Raising a lower bound with T1 and T2 operators, a few at a time: one C–N π bond and one C–O σ bond of cyanic acid with its O–C bond stretched to 2.45 Å

Cyanic acid (CHNO, SMILES OC#N), with its O–C bond stretched from 1.28 to 2.45 Å. Bond lengths in Å: C–N 1.14. We keep 4 electrons in 4 atom-centred combinations of RHF/cc-pVDZ orbitals, and freeze the other 18. They are 1 = p(O→C), 2 = sp(C→O), 3 = p(C), 4 = p(N).

Let a_p and b_p remove an up and a down electron from orbital p, and E_pq = a_p†a_q + b_p†b_q. Then H = Σ h_pq E_pq + ½ Σ (pq|rs) (E_pq E_rs − δ_qr E_ps) is defined by these rounded integrals, with h_pq = h_qp and (pq|rs) = (qp|rs) = (rs|pq). Any others are set to zero. That can drop small repulsion integrals, apart from their mean field, which we add to h. With that and the rounding, this H is only a model of the active space. Energies are in millihartree.
h11 = −1263, h22 = −1771, h33 = −1555, h44 = −1363, h12 = −57, h13 = 2, h14 = −2, h23 = −1, h24 = 2, h34 = −187
(11|11) = 754, (11|22) = 287, (11|33) = 228, (11|44) = 164, (22|22) = 673, (22|33) = 560, (22|44) = 315, (33|33) = 634, (33|44) = 387, (44|44) = 752
(12|12) = 5, (23|23) = 72, (24|24) = 4, (34|34) = 8
(11|12) = −19, (11|34) = −5, (22|12) = −5, (22|34) = −17, (33|12) = −8, (33|23) = 3, (33|34) = −4, (44|12) = −11, (44|34) = −10
(13|23) = 3, (23|24) = −11

E₀ is the lowest energy of this finite-basis H for 4 electrons with total spin 0. ⟨H⟩ is linear in the moments γ_pq = ⟨E_pq⟩ and Γ(pq|rs) = ⟨E_pq E_rs⟩ − δ_qr γ_ps, the spin-free one- and two-electron reduced density matrices (RDMs). As H is real, we can take the state to be real, with γ_pq = γ_qp and Γ(pq|rs) = Γ(rs|pq) = Γ(qp|sr). Minimizing ⟨H⟩ over all values of the moments that meet a chosen set of necessary conditions is a semidefinite program, and gives a lower bound (the variational 2-RDM method, or bootstrap).

Our operators are the excitations E_pq, the triplet excitations M_pq = √6 b_p†a_q, the singlet pairs S_pq = b_q a_p + b_p a_q, the triplet pairs T_pq = √6 a_q a_p, the hole pairs S† and T†, and c_p = √2 a_p and c†. The square roots only clear fractions. Averaging a state over all directions of its spin leaves γ and Γ unchanged, so we always do so, for trial states too. Then γ and Γ determine the averages of our operators' products, through ⟨a_p†a_q⟩ = γ_pq/2, ⟨a_p†b_r†b_s a_q⟩ = [2Γ(pq|rs) + Γ(ps|rq)]/6 and ⟨a_p†a_r†a_s a_q⟩ = [Γ(pq|rs) − Γ(ps|rq)]/6, and the same with a and b exchanged.

The N-representability conditions that we impose are:
- Sum rules, two for the number of electrons and one for the total spin: Σ γ_pp = 4, Σ_r Γ(pq|rr) = 3γ_pq and Σ_r Γ(pr|rq) = 0.
- The square O†O has ⟨O†O⟩ ≥ 0 for every real combination O of the operators in a chosen basis, so that their moment matrix ⟨A†B⟩ is positive semidefinite. It has a block for each type of operator, and the constant 1 counts as type E. Complete blocks give the P (S, T), Q (S†, T†) and G (E, M) conditions.

For a cubic operator O, the three-body terms cancel in the anticommutator {O†, O} = O†O + OO†, which we take as its square. So ⟨{O†, O}⟩ ≥ 0 is one more condition on the same moments (Erdahl). Cubic operators in the basis get blocks of their own, with entries ⟨{A†, B}⟩. The blocks Ec and Ma hold the products E_pq c_r (spin 1/2) and M_pq a_r (spin 3/2), and if complete they give the T2 condition. Sc and Ta hold S_pq c_r (spin 1/2) and T_pq a_r (spin 3/2), and give T1. Not all are independent, as S_pq c_r + S_qr c_p + S_rp c_q = 0.

This H is small enough to diagonalize, so we do that first. To make a trial state, we take the main kets of the exact lowest state, and optimize and round their amplitudes. This trial state, which we don't normalize, gives an upper bound. In its kets, pq creates the singlet pair a_p†b_q† + a_q†b_p†, and pp creates a_p†b_p†.
ψ = 100|12 34⟩ + 68|12 44⟩ + 61|12 33⟩ + 41|22 34⟩ + 36|22 44⟩ + 29|11 34⟩ + 23|22 33⟩ + 22|11 33⟩ + 19|11 44⟩ + 15|14 23⟩ − 3|33 44⟩
Its energy is U ≈ −4404.293, and its correlation energy, counted from the determinant of its most occupied natural orbitals, is 128. The orbitals hold 0.96, 1.04, 0.96 and 1.04 electrons. By the gap we mean U minus the lower bound, and by a gain or loss a rise or fall of the lower bound. We also use E₀ to judge our progress and decide when to stop.

We start with every linear and quadratic operator in the basis. The bound is then −4408.79.

At each step we look for single operators or small groups that would rule out the current minimizer, and shortlist them, mainly by cheap estimates that use ψ. We try each candidate by solving again, and keep the one that raises the bound most per operator. Those that we show or work through are picked afterwards: the winner, and a sample that favours large gains and violations. Choices are made before rounding, and ties or very near ties are broken arbitrarily. Gains, losses and computed bounds follow from the rounded gaps, so a very small gain or loss shows as zero. Moments, matrix entries, weights and other diagnostics are each rounded from unrounded values, so they can disagree in the last digits, or show as zero when small. Numbers are computed in floating point unless they are called proved. Proved bounds are rounded outwards, and the windows between them come from the printed numbers, as do percentages. By the minimizer we mean the optimal moments, taken near their analytic centre if they aren't unique.

The dual solution is a certificate: it writes ⟨H⟩ as the bound plus nonnegative terms, such as weighted squares. A term's slack is its value in ψ, so the slacks add up to the gap and show where the bound, or ψ, falls short. In a tight certificate, an operator's square can therefore have a large weight only if the operator nearly annihilates ψ. A certificate's split into squares isn't unique, so squares that we quote in different places can come from different splits. If a square averages to −v at the minimizer, forcing it up to zero should raise the bound by about kv²/2, where k is its stiffness. A new operator often gains more than that, since it allows other squares too. One extra solve gives the stiffness of every square: 1/k = gᵀ(∇²Φ)⁻¹g, where g is the gradient of that average with respect to the independent moments, and Φ = −μ Σ log det is the interior-point solver's barrier, summed over the blocks and scalar inequalities, at the central path's point with μ = gap/200.

Step 1. The gap is 4.50. We try 22 candidates, and show 13.
(a) The minimizer has Γ(22|22) = 0.193 (0.175 in ψ). For A = M21a2 and B = M41a4,
⟨{A†, A}⟩ = 3γ22 − Γ(11|22) − 2Γ(12|21) − 3Γ(22|22) = 0.017
⟨{A†, B}⟩ = −Γ(22|44) − 2Γ(24|42) = −0.33, ⟨{B†, B}⟩ = 3γ44 − Γ(11|44) − 2Γ(14|41) − 3Γ(44|44) = 2.35
So O = A + 0.1B has ⟨{O†, O}⟩ = −0.026, against 0.0076 in ψ.
Adding M21a2 and M41a4 would give the enlarged matrix the lowest eigenvalue −0.029, whose eigenvector's square has stiffness 2400, which suggests a gain of 1.0. They gain 1.30, though neither helps alone.
(b) The minimizer has Γ(22|22) = 0.193 (0.175 in ψ) and Γ(23|32) = −0.647 (−0.623 in ψ; coefficient 72 in ⟨H⟩, counting every term with this moment). For A = M21a2, B = M31a3 and C = M32a4,
⟨{A†, A}⟩ = 3γ22 − Γ(11|22) − 2Γ(12|21) − 3Γ(22|22) = 0.017
⟨{A†, B}⟩ = −Γ(22|33) − 2Γ(23|32) = 0.31, ⟨{B†, B}⟩ = 3γ33 − Γ(11|33) − 2Γ(13|31) − 3Γ(33|33) = 1.71
⟨{A†, C}⟩ = Γ(12|34) + 2Γ(14|32) = 0.09, ⟨{B†, C}⟩ = Γ(12|34) − Γ(14|32) = 0.98, ⟨{C†, C}⟩ = 3γ33 − 2Γ(22|33) + Γ(22|44) − Γ(23|32) − Γ(24|42) − 2Γ(33|44) − Γ(34|43) = 1.02
So O = A − 0.3B + 0.2C has ⟨{O†, O}⟩ = −0.056, against 0.0073 in ψ.
Adding M21a2, M31a3 and M32a4 would give eigenvalue −0.053 and stiffness 1300, so we expect 1.8. They gain 2.08, though none of them helps alone.
(c) The minimizer has Γ(23|32) = −0.647 (−0.623 in ψ; coefficient 72 in ⟨H⟩) and γ22 = 1.056 (1.045 in ψ). For A = S23c4, B = S24c3 and C = S33c1,
⟨{A†, A}⟩ = 4 − 2γ22 − 2γ33 − 2γ44 + 2Γ(22|33) + Γ(22|44) + 2Γ(23|32) + Γ(33|44) = 0.366
⟨{A†, B}⟩ = −2 + γ22 + γ33 + γ44 − Γ(22|33) − Γ(22|44) − Γ(23|32) − Γ(24|42) + Γ(34|43) = 0.663, ⟨{B†, B}⟩ = 4 − 2γ22 − 2γ33 − 2γ44 + Γ(22|33) + 2Γ(22|44) + 2Γ(24|42) + Γ(33|44) = 1.01
⟨{A†, C}⟩ = 2Γ(14|32) = −0.59, ⟨{B†, C}⟩ = −2Γ(12|34) − 2Γ(14|32) = −0.77, ⟨{C†, C}⟩ = 8 − 4γ11 − 8γ33 + 4Γ(11|33) + 4Γ(33|33) = 1.36
So O = A − 0.5B + 0.1C has ⟨{O†, O}⟩ = −0.072, against 0.0055 in ψ.
Adding S23c4, S24c3 and S33c1 would give eigenvalue −0.060 and stiffness 1000, so we expect 1.8. They gain 2.08, though none of them helps alone.
Gains from other candidates: E14c4, E23c4 and E24c3 → 0.81; M13a4 → 0.18; M21a2 and M31a3 → 1.30; M21a2, M31a3 and M41a4 → 1.30; M31a3 and M41a4 → 1.30; M41a2 → 0.14; S13c2, S22c4 and S23c1 → 1.41; S23c4 and S24c3 → 1.30; S23c4 and S34c2 → 1.30; S24c3 and S34c2 → 1.30.
We keep M21a2, M31a3 and M32a4. To see why M21a2 and M31a3 go together, note that M21a2|14 23⟩ = M31a3|12 34⟩. These kets have amplitudes 15 and 100 in ψ, so they cancel in M21a2 − 0.15 M31a3. Its square averages to 0.0068 in ψ, against 0.046 for M21a2 alone. The new certificate has M31a3 in the square of M21a2 − 0.25 M31a3 + 0.15 M32a4, with weight 63, and its cross terms with M31a3 supply 62 of the coefficient 72 of Γ(23|32) in ⟨H⟩.

Step 2. The gap is 2.416. We try 23 candidates, and show 6.
Terms with most slack, taking at most one from each block: the square of M12 + 0.83 M22 + 0.78 M43 + 0.56 M34 + … with weight 8.2 has 0.5; the square of E44 − 0.38 E43 + 0.33 E34 − 0.85 + … with weight 219 has 0.40.
The off-diagonal moments that lower the minimizer's energy most, relative to ψ, are Γ(23|23) = −0.016 (−0.004 in ψ; coefficient 72 in ⟨H⟩), Γ(22|34) = 0.978 (0.968 in ψ; coefficient −34 in ⟨H⟩), Γ(23|24) = 0.017 (0.004 in ψ; coefficient −22 in ⟨H⟩) and γ12 = 0.6575 (0.6553 in ψ; coefficient −114 in ⟨H⟩).
The minimizer has Γ(22|22) = 0.196 (0.175 in ψ) and Γ(12|22) = 0.398 (0.386 in ψ; coefficient −10 in ⟨H⟩). For A = M21a2, B = M11a2, C = M31a3 and D = M32a4,
⟨{A†, A}⟩ = 3γ22 − Γ(11|22) − 2Γ(12|21) − 3Γ(22|22) = 0.0528
⟨{A†, B}⟩ = 3γ12 − 3Γ(11|12) − 3Γ(12|22) = −0.032, ⟨{B†, B}⟩ = 3γ11 − 3Γ(11|11) − Γ(11|22) − 2Γ(12|21) = 0.065
⟨{A†, C}⟩ = −Γ(22|33) − 2Γ(23|32) = 0.269, ⟨{B†, C}⟩ = −Γ(12|33) − 2Γ(13|32) = −0.001, ⟨{C†, C}⟩ = 3γ33 − Γ(11|33) − 2Γ(13|31) − 3Γ(33|33) = 1.69
⟨{A†, D}⟩ = Γ(12|34) + 2Γ(14|32) = 0.097, ⟨{B†, D}⟩ = Γ(11|34) + 2Γ(13|41) = 0.01, ⟨{C†, D}⟩ = Γ(12|34) − Γ(14|32) = 1.03, ⟨{D†, D}⟩ = 3γ33 − 2Γ(22|33) + Γ(22|44) − Γ(23|32) − Γ(24|42) − 2Γ(33|44) − Γ(34|43) = 1.07
So O = A + 0.4B − 0.2C + 0.1D has ⟨{O†, O}⟩ = −0.013, against 0.012 in ψ.
Adding M11a2 would give eigenvalue −0.011 and stiffness 3700, so we expect 0.22. It gains 0.345.
Other candidates:
add | lowest eigenvector of the enlarged matrix | eigenvalue −v | eigenvector's square in ψ | k | kv²/2 | gain
M13a4 | 0.9 M13a4 − 0.3 M21a2 − 0.2 M32a4 + 0.1 M31a3 | −0.014 | 0.0053 | 2900 | 0.28 | 0.672
M13a4, M23a4 | 0.8 M13a4 − 0.6 M23a4 − 0.1 M32a4 + 0.1 M31a3 + … | −0.039 | 0.0061 | 1400 | 1.1 | 1.166
M42a3 | 0.7 M21a2 + 0.5 M32a4 + 0.4 M42a3 − 0.2 M31a3 | −0.018 | 0.0094 | 1400 | 0.23 | 0.339
S11c2, S22c1 | 0.8 S11c2 + 0.6 S22c1 | −0.040 | 0.0012 | 840 | 0.67 | 0.772
S33c4, S44c3 | 0.8 S44c3 − 0.7 S33c4 | −0.033 | 0.0012 | 1600 | 0.87 | 0.985
We keep M13a4, which takes two electrons from p(C) and p(N) and puts one into p(O→C).

Step 3. The gap is 1.744. We try 26 candidates, and show 6.
Terms with most slack: the square of M12 + 0.76 M43 + 0.75 M22 + 0.57 M34 + … with weight 9.3 has 0.44; the square of E44 − 0.74 E33 − 0.65 E22 − 0.6 E43 + … with weight 91 has 0.30; the square of S22† − 0.63 S11† + 0.24 S33† + 0.22 S34† + … with weight 61 has 0.30.
The minimizer has γ11 = 0.961 (0.955 in ψ) and γ22 = 1.051 (1.045 in ψ). For A = S11c2 and B = S22c1,
⟨{A†, A}⟩ = 8 − 8γ11 − 4γ22 + 4Γ(11|11) + 4Γ(11|22) = 0.002
⟨{A†, B}⟩ = 4γ12 − 4Γ(11|12) − 4Γ(12|22) = −0.039, ⟨{B†, B}⟩ = 8 − 4γ11 − 8γ22 + 4Γ(11|22) + 4Γ(22|22) = 0.01
So O = A + 0.9B has ⟨{O†, O}⟩ = −0.060, against 0.0022 in ψ.
Adding S11c2 and S22c1 would give eigenvalue −0.033 and stiffness 950, so we expect 0.52. They gain 0.430, though neither helps alone.
Other candidates:
add | eigenvector | −v | in ψ | k | kv²/2 | gain
M11a2 | 0.7 M21a2 − 0.6 M13a4 + 0.4 M11a2 − 0.2 M31a3 + … | −0.016 | 0.0092 | 530 | 0.068 | 0.205
M11a2, M32a3 | 0.7 M21a2 + 0.6 M11a2 − 0.3 M13a4 − 0.2 M31a3 + … | −0.026 | 0.0023 | 920 | 0.31 | 0.726
M23a4 | 0.7 M13a4 − 0.7 M23a4 + 0.2 M21a2 + … | −0.028 | 0.0009 | 870 | 0.34 | 0.494
M42a3 | 0.7 M21a2 + 0.5 M32a4 + 0.4 M42a3 − 0.2 M31a3 + … | −0.0077 | 0.0073 | 1700 | 0.050 | 0.088
S33c4, S44c3 | 0.8 S44c3 − 0.6 S33c4 | −0.022 | 0.0012 | 2300 | 0.56 | 0.556
We keep M23a4, which takes two electrons from p(C) and p(N) and puts one into sp(C→O). The new certificate has M23a4 in the square of M13a4 − 0.5 M23a4 − 0.05 M32a4 + 0.04 M31a3 + …, with weight 31, and its cross terms with M23a4 supply −94 of the coefficient −114 of γ12 in ⟨H⟩.

Step 4. The gap is 1.250. We try 24 candidates, and show 10.
Slack in each block or other part of the certificate, leaving out any that rounds to zero: E 0.41, M 0.21, S 0.23, S† 0.34, Ma 0.06.
(a) The minimizer has Γ(11|33) = 0.934 (0.929 in ψ) and Γ(13|24) = 0.032 (0.012 in ψ; coefficient 0 in ⟨H⟩). For A = M13a4 and B = M32a3,
⟨{A†, A}⟩ = 3γ11 − 2Γ(11|33) − 2Γ(11|44) − Γ(13|31) − Γ(14|41) + Γ(33|44) − Γ(34|43) = 0.0012
⟨{A†, B}⟩ = 2Γ(13|24) + Γ(14|23) = 0.083, ⟨{B†, B}⟩ = 3γ33 − Γ(22|33) − 2Γ(23|32) − 3Γ(33|33) = 2.28
So O = A − 0.04B has ⟨{O†, O}⟩ = −0.0018, against 0.0021 in ψ.
Adding M32a3 would give eigenvalue −0.0033 and stiffness 13000, so we expect 0.071. It gains 0.171.
(b) The minimizer has Γ(14|24) = −0.013 (−0.006 in ψ; coefficient 0 in ⟨H⟩) and Γ(11|33) = 0.934 (0.929 in ψ). For A = M13a4, B = M42a3, C = M32a4 and D = M42a4,
⟨{A†, A}⟩ = 3γ11 − 2Γ(11|33) − 2Γ(11|44) − Γ(13|31) − Γ(14|41) + Γ(33|44) − Γ(34|43) = 0.001
⟨{A†, B}⟩ = 3Γ(14|24) = −0.039, ⟨{B†, B}⟩ = 3γ44 + Γ(22|33) − 2Γ(22|44) − Γ(23|32) − Γ(24|42) − 2Γ(33|44) − Γ(34|43) = 0.907
⟨{A†, C}⟩ = −3Γ(13|23) = 0.029, ⟨{B†, C}⟩ = −3Γ(34|34) = −0.955, ⟨{C†, C}⟩ = 3γ33 − 2Γ(22|33) + Γ(22|44) − Γ(23|32) − Γ(24|42) − 2Γ(33|44) − Γ(34|43) = 1.047
⟨{A†, D}⟩ = −Γ(13|24) − 2Γ(14|23) = −0.071, ⟨{B†, D}⟩ = Γ(22|34) − Γ(23|42) − 3Γ(34|44) = −0.02, ⟨{C†, D}⟩ = 3γ34 − 2Γ(22|34) − Γ(23|42) − 3Γ(34|44) = −0.17, ⟨{D†, D}⟩ = 3γ44 − Γ(22|44) − 2Γ(24|42) − 3Γ(44|44) = 1.71
So O = A + 0.5B + 0.4C + 0.1D has ⟨{O†, O}⟩ = −0.015, against 0.0086 in ψ.
Adding M42a3 and M42a4 would give eigenvalue −0.017 and stiffness 1600, so we expect 0.23. They gain 0.316, and separately they gain 0.047 and 0.173.
(c) The minimizer has Γ(11|33) = 0.934 (0.929 in ψ). For A = M13a4 and B = M42a4,
⟨{A†, A}⟩ = 3γ11 − 2Γ(11|33) − 2Γ(11|44) − Γ(13|31) − Γ(14|41) + Γ(33|44) − Γ(34|43) = 0.0012
⟨{A†, B}⟩ = −Γ(13|24) − 2Γ(14|23) = −0.071, ⟨{B†, B}⟩ = 3γ44 − Γ(22|44) − 2Γ(24|42) − 3Γ(44|44) = 1.71
So O = A + 0.04B has ⟨{O†, O}⟩ = −0.0017, against 0.0016 in ψ.
Adding M42a4 would give eigenvalue −0.0034 and stiffness 13000, so we expect 0.075. It gains 0.173.
Gains from other candidates: M11a2 → 0.145; M31a4 and M41a3 → 0.212; M31a4, M41a3 and M42a4 → 0.446; M41a2 → 0.001; M41a3 → 0.098; S11c3, S22c3 and S22c4 → 0.108; S33c4 and S44c3 → 0.150.
We keep M42a4, which takes two electrons from sp(C→O) and p(N) and puts one into p(N).

Step 5. The gap is 1.077. We try 23 candidates, and show 7.
Terms with most slack: the square of S22† − 0.68 S11† − 0.12 S44† − 0.06 S34† + … with weight 44 has 0.24; the square of E44 − 0.68 E33 − 0.63 E22 − 0.6 E43 + … with weight 118 has 0.22; the square of M12 + 0.76 M43 + 0.39 M34 + 0.25 M22 + … with weight 8.1 has 0.15.
(a) The minimizer has Γ(22|44) = 1.111 (1.101 in ψ). For A = M23a4, B = M41a3 and C = M31a3,
⟨{A†, A}⟩ = 3γ22 − 2Γ(22|33) − 2Γ(22|44) − Γ(23|32) − Γ(24|42) + Γ(33|44) − Γ(34|43) = 0.0018
⟨{A†, B}⟩ = 3Γ(14|24) = −0.035, ⟨{B†, B}⟩ = 3γ44 + Γ(11|33) − 2Γ(11|44) − Γ(13|31) − Γ(14|41) − 2Γ(33|44) − Γ(34|43) = 1.04
⟨{A†, C}⟩ = Γ(13|24) + 2Γ(14|23) = 0.048, ⟨{B†, C}⟩ = 3γ34 − 2Γ(11|34) − Γ(13|41) − 3Γ(33|34) = 0.17, ⟨{C†, C}⟩ = 3γ33 − Γ(11|33) − 2Γ(13|31) − 3Γ(33|33) = 1.72
So O = A + 0.04B − 0.03C has ⟨{O†, O}⟩ = −0.0011, against 0.00072 in ψ.
Adding M41a3 would give eigenvalue −0.0039 and stiffness 13000, so we expect 0.10. It gains 0.125.
(b) The minimizer has Γ(14|24) = −0.012 (−0.006 in ψ; coefficient 0 in ⟨H⟩) and Γ(11|33) = 0.933 (0.929 in ψ). For A = M13a4, B = M42a3, C = M32a4 and D = M42a4,
⟨{A†, A}⟩ = 3γ11 − 2Γ(11|33) − 2Γ(11|44) − Γ(13|31) − Γ(14|41) + Γ(33|44) − Γ(34|43) = 0.0022
⟨{A†, B}⟩ = 3Γ(14|24) = −0.0355, ⟨{B†, B}⟩ = 3γ44 + Γ(22|33) − 2Γ(22|44) − Γ(23|32) − Γ(24|42) − 2Γ(33|44) − Γ(34|43) = 0.911
⟨{A†, C}⟩ = −3Γ(13|23) = 0.0304, ⟨{B†, C}⟩ = −3Γ(34|34) = −0.957, ⟨{C†, C}⟩ = 3γ33 − 2Γ(22|33) + Γ(22|44) − Γ(23|32) − Γ(24|42) − 2Γ(33|44) − Γ(34|43) = 1.044
⟨{A†, D}⟩ = −Γ(13|24) − 2Γ(14|23) = −0.048, ⟨{B†, D}⟩ = Γ(22|34) − Γ(23|42) − 3Γ(34|44) = −0.019, ⟨{C†, D}⟩ = 3γ34 − 2Γ(22|34) − Γ(23|42) − 3Γ(34|44) = −0.172, ⟨{D†, D}⟩ = 3γ44 − Γ(22|44) − 2Γ(24|42) − 3Γ(44|44) = 1.72
So O = A + 0.5B + 0.42C + 0.1D has ⟨{O†, O}⟩ = −0.0065, against 0.0063 in ψ.
Adding M42a3 would give eigenvalue −0.014 and stiffness 1400, so we expect 0.14. It gains 0.143.
Gains from other candidates: M11a2 → 0.096; M31a4 → 0.086; M31a4 and M41a3 → 0.273; M32a3 → 0.096; S33c4 and S44c3 → 0.152.
We keep M42a3, which takes two electrons from sp(C→O) and p(C) and puts one into p(N). Note that M42a3|12 33⟩ = −M32a4|12 44⟩. These kets have amplitudes 61 and 68 in ψ, so they cancel in M42a3 + 0.9 M32a4. Its square averages to 0.026 in ψ, against 0.93 for M42a3 alone. The new certificate has M42a3 in the square of M21a2 + 0.47 M32a4 + 0.33 M42a3 + 0.28 M23a4 + …, with weight 22.

Step 6. The gap is 0.934. We try 22 candidates, and show 7.
add | eigenvector | −v | in ψ | k | kv²/2 | gain
M31a4, M41a3 | 0.7 M21a2 + 0.5 M41a3 + 0.5 M31a4 − 0.2 M31a3 + … | −0.015 | 0.0005 | 410 | 0.046 | 0.134
M31a4, M41a3, M41a4 | 0.5 M21a2 + 0.5 M41a3 + 0.5 M31a4 − 0.4 M31a3 + … | −0.016 | 0.0005 | 340 | 0.044 | 0.134
M41a2 | 0.6 M32a4 − 0.5 M41a2 + 0.5 M42a3 + 0.3 M21a2 + … | −0.00037 | 0.00087 | 2700 | <0.001 | 0.000
M41a3 | 0.5 M32a4 + 0.5 M23a4 + 0.4 M42a3 + 0.07 M41a3 + … | −0.0022 | 0.0010 | 16000 | 0.039 | 0.066
S11c3, S12c3, S22c3, S22c4, S24c1 | 0.6 S11c3 − 0.6 S22c3 + 0.4 S22c4 + 0.1 S24c1 + … | −0.018 | 0.0061 | 670 | 0.11 | 0.347
S11c3, S22c3, S22c4 | 0.8 S22c3 − 0.6 S11c3 − 0.3 S22c4 | −0.011 | 0.0090 | 1400 | 0.085 | 0.069
S33c4, S44c3 | 0.8 S44c3 − 0.6 S33c4 | −0.0053 | 0.0012 | 4600 | 0.065 | 0.112
We keep S11c3, S12c3, S22c3, S22c4 and S24c1. The new certificate has S12c3 in the square of S11c3 − 0.86 S22c3 + 0.2 S24c1 + 0.08 S12c3 + …, with weight 23.

Step 7. The gap is 0.587. We try 40 candidates.
Slack by part: E 0.19, M 0.18, S 0.04, S† 0.12, Ma 0.05, Sc 0.01.
Terms with most slack: the square of M12 + 0.71 M34 + 0.67 M43 + 0.38 M22 + … with weight 5.8 has 0.12; the square of E44 − 0.58 E43 − 0.57 E33 + 0.51 E34 + … with weight 103 has 0.10.
As a check, we then solve for each operator not yet in block Ma, with these gains: M11a2 → 0.107; M11a3 → 0.019; M11a4 → 0.018; M12a3 → 0.021; M12a4 → 0.023; M21a3 → 0.018; M21a4 → 0.023; M22a3 → 0.020; M22a4 → 0.019; M31a2 → 0.002; M31a4 → 0.100; M32a3 → 0.107; M33a4 → 0.010; M41a2 → 0.005; M41a3 → 0.088; M41a4 → 0.000; M43a4 → 0.012.
And for each not yet in block Sc: S11c2 → 0.000; S11c4 → 0.055; S12c4 → 0.024; S13c2 → 0.025; S13c4 → 0.003; S14c2 → 0.024; S14c3 → 0.001; S22c1 → 0.001; S23c1 → 0.025; S23c4 → 0.001; S24c3 → 0.005; S33c1 → 0.001; S33c2 → 0.000; S33c4 → 0.023; S34c1 → 0.002; S34c2 → 0.004; S44c1 → 0.001; S44c2 → 0.000; S44c3 → 0.017.
The best of these is also the best of our candidates. We keep M11a2, which takes two electrons from p(O→C) and sp(C→O) and puts one into p(O→C). Note that M11a2|14 23⟩ = −M42a4|12 34⟩. These kets have amplitudes 15 and 100 in ψ, so they cancel in M11a2 + 0.15 M42a4. Its square averages to 0.0068 in ψ, against 0.046 for M11a2 alone. The new certificate has M11a2 in the square of M13a4 − 0.45 M23a4 − 0.4 M21a2 − 0.34 M11a2 − 0.05 M42a4 + …, with weight 50.

Step 8. The gap is 0.480. We try 38 candidates, and show 7.
add | eigenvector | −v | in ψ | k | kv²/2 | gain
M12a4 | 0.5 M42a3 + 0.5 M32a4 − 0.5 M23a4 + 0.09 M12a4 + … | −0.0035 | 0.0039 | 2600 | 0.016 | 0.023
M31a4, M41a3 | 0.7 M21a2 + 0.5 M41a3 + 0.5 M31a4 − 0.2 M31a3 + … | −0.012 | 0.0002 | 1100 | 0.079 | 0.113
M41a2 | 0.7 M41a2 + 0.5 M21a2 − 0.3 M42a3 − 0.3 M32a4 + … | −0.0031 | 0.0010 | 1200 | 0.006 | 0.007
M43a4 | 0.5 M42a3 + 0.5 M32a4 − 0.5 M21a2 − 0.1 M43a4 + … | −0.0010 | 0.0012 | 9500 | 0.005 | 0.009
S11c4 | 0.5 S11c3 − 0.5 S22c3 + 0.5 S22c4 − 0.4 S11c4 + … | −0.0037 | 0.00017 | 11000 | 0.075 | 0.066
S23c4 | 0.8 S11c3 − 0.6 S22c3 + 0.2 S24c1 − 0.03 S23c4 + … | −0.00032 | 0.00050 | 53000 | 0.003 | 0.005
S24c3 | 0.8 S11c3 − 0.6 S22c3 + 0.2 S24c1 − 0.024 S24c3 + … | −0.00056 | 0.00071 | 45000 | 0.007 | 0.012
We keep S11c4, which takes three electrons from p(O→C) and p(N). The new certificate has S11c4 in the square of S11c3 − 0.9 S22c3 + 0.41 S22c4 − 0.27 S11c4 + …, with weight 24.

Step 9. The gap is 0.414. We try 37 candidates, and show 9.
Slack by part: E 0.115, M 0.077, S 0.118, S† 0.085, Ma 0.015, Sc 0.004.
(a) The minimizer has Γ(12|13) = −0.005 (0.000 in ψ; coefficient 0 in ⟨H⟩) and Γ(12|14) = 0.006 (0.000 in ψ; coefficient 0 in ⟨H⟩). For A = S11c2, B = S22c3 and C = S22c4,
⟨{A†, A}⟩ = 8 − 8γ11 − 4γ22 + 4Γ(11|11) + 4Γ(11|22) = 0.0019
⟨{A†, B}⟩ = −4Γ(12|13) = 0.0210, ⟨{B†, B}⟩ = 8 − 8γ22 − 4γ33 + 4Γ(22|22) + 4Γ(22|33) = 0.46
⟨{A†, C}⟩ = −4Γ(12|14) = −0.0233, ⟨{B†, C}⟩ = −4γ34 + 4Γ(22|34) = 0.17, ⟨{C†, C}⟩ = 8 − 8γ22 − 4γ44 + 4Γ(22|22) + 4Γ(22|44) = 0.59
So O = A − 0.07B + 0.06C has ⟨{O†, O}⟩ = −0.00089, against 0.0042 in ψ.
Adding S11c2 would give eigenvalue −0.0054 and stiffness 280, so we expect 0.004. It gains 0.005.
(b) The minimizer has Γ(12|41) = 0.033 (0.000 in ψ; coefficient 0 in ⟨H⟩) and Γ(23|23) = −0.0051 (−0.0036 in ψ; coefficient 72 in ⟨H⟩). For A = M23a4, B = M32a4, C = M42a3 and D = M11a3,
⟨{A†, A}⟩ = 3γ22 − 2Γ(22|33) − 2Γ(22|44) − Γ(23|32) − Γ(24|42) + Γ(33|44) − Γ(34|43) = 0.00191
⟨{A†, B}⟩ = −3Γ(23|23) = 0.0153, ⟨{B†, B}⟩ = 3γ33 − 2Γ(22|33) + Γ(22|44) − Γ(23|32) − Γ(24|42) − 2Γ(33|44) − Γ(34|43) = 1.023
⟨{A†, C}⟩ = 3Γ(24|24) = −0.0097, ⟨{B†, C}⟩ = −3Γ(34|34) = −0.9607, ⟨{C†, C}⟩ = 3γ44 + Γ(22|33) − 2Γ(22|44) − Γ(23|32) − Γ(24|42) − 2Γ(33|44) − Γ(34|43) = 0.928
⟨{A†, D}⟩ = Γ(11|24) + 2Γ(12|41) = 0.055, ⟨{B†, D}⟩ = 0, ⟨{C†, D}⟩ = −Γ(11|24) − 2Γ(12|41) = −0.055, ⟨{D†, D}⟩ = 3γ11 − 3Γ(11|11) − Γ(11|33) − 2Γ(13|31) = 2.30
So O = A − 0.23B − 0.23C − 0.03D has ⟨{O†, O}⟩ = −0.0011, against 0.0026 in ψ.
Adding M11a3 would give eigenvalue −0.0032 and stiffness 6200, so we expect 0.032. It gains 0.056.
Gains from other candidates: M21a3 → 0.046; M22a3 → 0.056; M22a4 → 0.045; M41a2 → 0.019; S23c1 → 0.028; S23c4 and S44c3 → 0.039; S44c2 → 0.003.
We keep M11a3, which takes two electrons from p(O→C) and p(C) and puts one into p(O→C).

Step 10. The gap is 0.358. We try 35 candidates, and show 6.
add | eigenvector | −v | in ψ | k | kv²/2 | gain
M12a3 | 0.6 M21a2 + 0.5 M23a4 + 0.4 M32a4 + 0.07 M12a3 + … | −0.0013 | 0.0017 | 9400 | 0.008 | 0.019
M31a4, M41a3 | 0.5 M21a2 + 0.5 M41a3 + 0.5 M31a4 + 0.3 M13a4 + … | −0.0028 | 0.00016 | 2000 | 0.008 | 0.054
S11c2 | 0.7 S11c2 − 0.5 S22c3 + 0.4 S11c3 + 0.3 S22c4 + … | −0.0031 | 0.0013 | 360 | 0.002 | 0.001
S12c4 | 0.6 S22c4 − 0.5 S11c4 − 0.4 S24c1 − 0.4 S12c4 + … | −0.0011 | 0.00066 | 4700 | 0.003 | 0.004
S13c2 | 0.6 S11c3 − 0.5 S22c3 + 0.5 S13c2 + 0.4 S12c3 + … | −0.0027 | 0.00036 | 5700 | 0.021 | 0.033
S33c2, S44c2 | 0.7 S11c3 − 0.6 S22c3 + 0.3 S22c4 + 0.2 S24c1 + … | −0.00085 | 0.00083 | 2600 | 0.001 | 0.001
We keep S13c2, which takes three electrons from p(O→C), sp(C→O) and p(C). Note that S22c4|22 44⟩ = −2 S13c2|12 34⟩. These kets have amplitudes 36 and 100 in ψ, so they cancel in S22c4 + 0.72 S13c2. Its square averages to 0.11 in ψ, against 0.58 for S22c4 alone. The new certificate has S13c2 in the square of S11c3 − 0.93 S22c3 + 0.68 S22c4 + 0.24 S13c2 + …, with weight 20, and its cross terms with S13c2 supply −20 of the coefficient −38 of Γ(11|12) in ⟨H⟩.

Step 11. The gap is 0.325. We try 35 candidates, and show 7.
Terms with most slack: the square of E44 − 0.65 E33 − 0.6 E43 + 0.54 E34 + … with weight 124 has 0.08; the square of S14 + 0.98 S23 − 0.79 S13 − 0.73 S24 + … with weight 2.5 has 0.06.
add | eigenvector | −v | in ψ | k | kv²/2 | gain
M12a3 | 0.6 M23a4 + 0.4 M21a2 + 0.4 M32a4 + 0.06 M12a3 + … | −0.0011 | 0.0013 | 10000 | 0.006 | 0.014
M31a4 | 0.6 M32a4 + 0.5 M42a3 − 0.5 M11a2 − 0.08 M31a4 + … | −0.00083 | 0.000070 | 7300 | 0.003 | 0.012
M41a3 | 0.6 M32a4 + 0.5 M42a3 − 0.5 M11a2 + 0.09 M41a3 + … | −0.00082 | 0.000077 | 7100 | 0.002 | 0.009
S11c2 | 0.6 S11c2 + 0.4 S22c4 − 0.4 S22c3 + 0.4 S11c3 + … | −0.0028 | 0.00084 | 280 | 0.001 | 0.001
S22c1 | 0.7 S22c1 + 0.5 S11c3 − 0.5 S22c3 + 0.2 S22c4 + … | −0.0036 | 0.0012 | 200 | 0.001 | 0.002
S23c4, S24c3 | 0.6 S22c4 − 0.5 S11c4 − 0.4 S23c4 + 0.3 S24c3 + … | −0.0024 | 0.0027 | 310 | 0.001 | 0.002
S44c3 | 0.8 S44c3 + 0.4 S22c4 − 0.3 S11c4 − 0.2 S22c3 + … | −0.0014 | 0.00010 | 9800 | 0.010 | 0.011
We keep M12a3, which takes two electrons from sp(C→O) and p(C) and puts one into p(O→C).

In tables, O combines the new operators, and perhaps some already in the basis, so that its square has a negative average at the minimizer.

Steps 12 to 15, showing only what we keep:
step | gap | add | O | ⟨{O†, O}⟩ | in ψ | gain
12 | 0.311 | S44c3 | S44c3 − 0.3 S22c3 + 0.27 S11c3 + 0.1 S22c4 | −0.0010 | 0.00028 | 0.014
13 | 0.297 | M31a4 | M32a4 + 0.95 M42a3 − 0.4 M11a2 − 0.1 M31a3 − 0.1 M31a4 | −0.0011 | 0.00047 | 0.016
14 | 0.281 | M41a3 | M41a3 + 0.97 M31a4 + 0.9 M13a4 + 0.7 M21a2 − 0.2 M31a3 − 0.07 M42a4 | −0.0015 | 0.00026 | 0.012
15 | 0.269 | S33c2 | S44c3 − 0.34 S11c3 + 0.25 S22c3 − 0.11 S24c1 + 0.06 S13c2 − 0.02 S33c2 | −0.00043 | 0.00067 | 0.011

With 21 operators added, the bound is −4404.551 and the gap is 0.258. We stop here, because little is left to gain in this way.

To judge what completing one block would gain, we can add up kv²/2 over the negative eigenvectors that it would have at the last minimizer:
block | lowest eigenvalue | Σ kv²/2 | gain
Ec | −0.0062 | 0.36 | 0.193
Ma | −0.0063 | 0.021 | 0.028
Sc | −0.0082 | 0.020 | 0.028
Ta | 0 | 0 | 0.000
Completing every cubic block would leave a gap of 0.064.

To see which of the first 14 choices still matter, we take each out of the final basis in turn:
operators | gain when added | loss if removed now
M21a2, M31a3, M32a4 | 2.08 | 0.527
M13a4 | 0.672 | 0.039
M23a4 | 0.494 | 0.003
M42a4 | 0.173 | 0.006
M42a3 | 0.143 | 0.003
S11c3, S12c3, S22c3, S22c4, S24c1 | 0.347 | 0.345
M11a2 | 0.107 | 0.003
S11c4 | 0.066 | 0.019
M11a3 | 0.056 | 0.004
S13c2 | 0.033 | 0.023
M12a3 | 0.014 | 0.012
S44c3 | 0.014 | 0.025
M31a4 | 0.016 | 0.021
M41a3 | 0.012 | 0.016

The sum-of-squares certificate for the conditions that we chose, rounded to rational numbers and verified in exact arithmetic, proves E₀ ≥ −4404.551. These are some of its main squares:
weight | operator | slack
81 | S34 − 0.76 S33 − 0.68 S44 − 0.03 S22 + … | 0.016
66 | M21a2 + 0.8 M13a4 − 0.21 M31a3 + 0.14 M31a4 + … | 0.010
42 | S44c3 + 0.18 S13c2 + 0.14 S22c4 − 0.13 S11c4 + … | 0.014
21 | M41a3 + 0.89 M31a4 + 0.47 M42a3 + 0.45 M32a4 + … | 0.005
15 | S11c3 − 0.97 S22c3 + 0.9 S22c4 − 0.74 S11c4 + … | 0.009
5.4 | M11a2 + 0.95 M23a4 − 0.77 M13a4 − 0.64 M32a4 + … | 0.005
Note that (S22c3)†|11 34⟩ = (S11c3)†|22 34⟩. These kets have amplitudes 29 and 41 in ψ, so they cancel in the adjoint of S22c3 − 0.71 S11c3. Its square averages to 0.069 in ψ, against 0.46 for S22c3 alone.

With the trial state, we have proved −4404.551 ≤ E₀ ≤ −4404.292, a window of 0.259, or 0.20% of ψ's correlation energy. Our earlier diagonalization gave E₀ ≈ −4404.340, so the lower bound is off by 0.211 and the upper by 0.048.